Testing a local energy checked on a grid for a cosine potential between two walls

(a) A particle on 0 < θ < π, with ψ = 0 at both ends, has H = −d²/dθ² + V with V = cos 2θ (ħ²/2m = 1). E₀ is its lowest energy. Writing ψ = f(θ) sin θ turns H into −∇² + V on f, where ∇²f = f″ + 2f′ cot θ, with weight sin²θ, and V gains the constant 1. With c = cos θ ∈ [−1, 1] and the constant 1 included, V = 2c². Let C be the least value of Hξ/ξ at c = −1/2, 0 and 1/2, where ξ > 0 stands for f and has −ξ′/ξ = (−52c³/5 − 7c/5) sin θ. Prove or refute the claim E₀ ≥ C.
(b) As in (a), with V = 4 cos 2θ (which becomes 8c² − 3) and −ξ′/ξ = (−8c³ − 2c) sin θ.
(c) As in (a), with V = 6 cos 2θ (which becomes 12c² − 5) and −ξ′/ξ = (−32c³/5 − 12c/5) sin θ.

Bounds are rounded outwards (lower ones down, upper ones up). Gaps and percentages come from the rounded numbers as printed.

(a) The local energy is 2c² + (−312c⁴/5 + 128c²/5 + 7/5) − (−2704c⁸/25 + 1976c⁶/25 + 679c⁴/25 + 49c²/25) = 2704c⁸/25 − 1976c⁶/25 − 2239c⁴/25 + 641c²/25 + 7/5, with the values
  c = −1/2: 169/400 − 247/200 − 2239/400 + 641/100 + 7/5 = 7/5
  c = 0: 7/5
  c = 1/2: 169/400 − 247/200 − 2239/400 + 641/100 + 7/5 = 7/5
so C = 7/5 = 1.4. But as c → 1 it tends to 2704/25 − 1976/25 − 2239/25 + 641/25 + 7/5 = −167/5, which is lower, so Barta's inequality with ξ does not give C.

Take f = 1 − c²/4, so that f′ = (c/2) sin θ. Averaging over the normalized measure, ⟨cⁿ⁺²⟩/⟨cⁿ⟩ = (n + 1)/(n + 4) and odd moments vanish, so ⟨c²⟩ = 1/4, ⟨c⁴⟩ = 1/8 and ⟨c⁶⟩ = 5/64. Then
  norm = ⟨c⁴/16 − c²/2 + 1⟩ = 1/128 − 1/8 + 1 = 113/128
  kinetic = ⟨−c⁴/4 + c²/4⟩ = −1/32 + 1/16 = 1/32
  potential = ⟨c⁶/8 − c⁴ + 2c²⟩ = 5/512 − 1/8 + 1/2 = 197/512
and E₀ ≤ (1/32 + 197/512)/(113/128) = 213/452 < 0.47124. That is less than C, so the claim is false.

A valid lower bound. For real W(θ), integrating ‖f′ + Wf‖² by parts gives H = A†A + U, with A = d/dθ + W and U = V + div W − W², where div W = W′ + 2W cot θ. As A†A ≥ 0, E₀ ≥ inf U, and a number lies under U if the difference can be written with no negative term. With W = ac sin θ, U = a²c⁴ + (−a² + 4a + 2)c² − a, and inf U is largest near a = −0.468. For W = −(7c/15) sin θ,
  div W = 7/15 − 28c²/15 and W² = 49c²/225 − 49c⁴/225
  U = 49c⁴/225 − 19c²/225 + 7/15
  U − 1031/2250 = 49c⁴/225 − 19c²/225 + 19/2250 = (19/90)(c² − 1/5)² + c⁴/150 ≥ 0
so E₀ ≥ 1031/2250 > 0.45822.

So 0.45822 ≤ E₀ ≤ 0.47124, a gap of 0.89% of the zero-point energy (1.47). Numerically (uncertified) E₀ ≈ 0.470654. On the same scale the lower bound misses it by 0.85%, and the upper by 0.040%. C = 1.4 lies above the numerical E₀ by 63% of that scale.

(b) The local energy is 8c² − 3 + (−48c⁴ + 16c² + 2) − (−64c⁸ + 32c⁶ + 28c⁴ + 4c²) = 64c⁸ − 32c⁶ − 76c⁴ + 20c² − 1, with the values
  c = −1/2: 1/4 − 1/2 − 19/4 + 5 − 1 = −1
  c = 0: −1
  c = 1/2: 1/4 − 1/2 − 19/4 + 5 − 1 = −1
so C = −1. But as c → 1 it tends to 64 − 32 − 76 + 20 − 1 = −25, which is lower, so Barta's inequality with ξ does not give C.

Take f = 1 − c²/2, so that f′ = c sin θ. Averaging over the normalized measure, ⟨cⁿ⁺²⟩/⟨cⁿ⟩ = (n + 1)/(n + 4) and odd moments vanish, so ⟨c²⟩ = 1/4, ⟨c⁴⟩ = 1/8 and ⟨c⁶⟩ = 5/64. Then
  norm = ⟨c⁴/4 − c² + 1⟩ = 1/32 − 1/4 + 1 = 25/32
  kinetic = ⟨−c⁴ + c²⟩ = −1/8 + 1/4 = 1/8
  potential = ⟨2c⁶ − 35c⁴/4 + 11c² − 3⟩ = 5/32 − 35/32 + 11/4 − 3 = −19/16
and E₀ ≤ (1/8 − 19/16)/(25/32) = −34/25 = −1.36. That is less than C, so the claim is false.

A valid lower bound. With W = ac sin θ, U = a²c⁴ + (−a² + 4a + 8)c² − a − 3, and inf U is largest near a = −1.57. For W = −(8c/5) sin θ,
  div W = 8/5 − 32c²/5 and W² = 64c²/25 − 64c⁴/25
  U = 64c⁴/25 − 24c²/25 − 7/5
  U + 3/2 = 64c⁴/25 − 24c²/25 + 1/10 = (64/25)(c² − 3/16)² + 1/100 ≥ 0
so E₀ ≥ −3/2 = −1.5.

So −1.500 ≤ E₀ ≤ −1.360, a gap of 5.4% of the zero-point energy (2.61). Numerically (uncertified) E₀ ≈ −1.3907. On the same scale the lower bound misses it by 4.2%, and the upper by 1.2%. C = −1 lies above the numerical E₀ by 15% of that scale.

(c) The local energy is 12c² − 5 + (−192c⁴/5 + 48c²/5 + 12/5) − (−1024c⁸/25 + 256c⁶/25 + 624c⁴/25 + 144c²/25) = 1024c⁸/25 − 256c⁶/25 − 1584c⁴/25 + 396c²/25 − 13/5, with the values
  c = −1/2: 4/25 − 4/25 − 99/25 + 99/25 − 13/5 = −13/5
  c = 0: −13/5
  c = 1/2: 4/25 − 4/25 − 99/25 + 99/25 − 13/5 = −13/5
so C = −13/5 = −2.6. But as c → 1 it tends to 1024/25 − 256/25 − 1584/25 + 396/25 − 13/5 = −97/5, which is lower, so Barta's inequality with ξ does not give C.

Take f = 1 − 3c²/4, so that f′ = (3c/2) sin θ. Averaging over the normalized measure, ⟨cⁿ⁺²⟩/⟨cⁿ⟩ = (n + 1)/(n + 4) and odd moments vanish, so ⟨c²⟩ = 1/4, ⟨c⁴⟩ = 1/8 and ⟨c⁶⟩ = 5/64. Then
  norm = ⟨9c⁴/16 − 3c²/2 + 1⟩ = 9/128 − 3/8 + 1 = 89/128
  kinetic = ⟨−9c⁴/4 + 9c²/4⟩ = −9/32 + 9/16 = 9/32
  potential = ⟨27c⁶/4 − 333c⁴/16 + 39c²/2 − 5⟩ = 135/256 − 333/128 + 39/8 − 5 = −563/256
and E₀ ≤ (9/32 − 563/256)/(89/128) = −491/178 < −2.758. That is less than C, so the claim is false.

A valid lower bound. With W = ac sin θ, U = a²c⁴ + (−a² + 4a + 12)c² − a − 5, and inf U is largest near a = −2.15. For W = −(11c/5) sin θ,
  div W = 11/5 − 44c²/5 and W² = 121c²/25 − 121c⁴/25
  U = 121c⁴/25 − 41c²/25 − 14/5
  U + 59/20 = 121c⁴/25 − 41c²/25 + 3/20 = (121/25)(c² − 41/242)² + 67/6050 ≥ 0
so E₀ ≥ −59/20 = −2.95.

So −2.950 ≤ E₀ ≤ −2.758, a gap of 6.0% of the zero-point energy (3.21). Numerically (uncertified) E₀ ≈ −2.7854. On the same scale the lower bound misses it by 5.1%, and the upper by 0.85%. C = −2.6 lies above the numerical E₀ by 5.8% of that scale.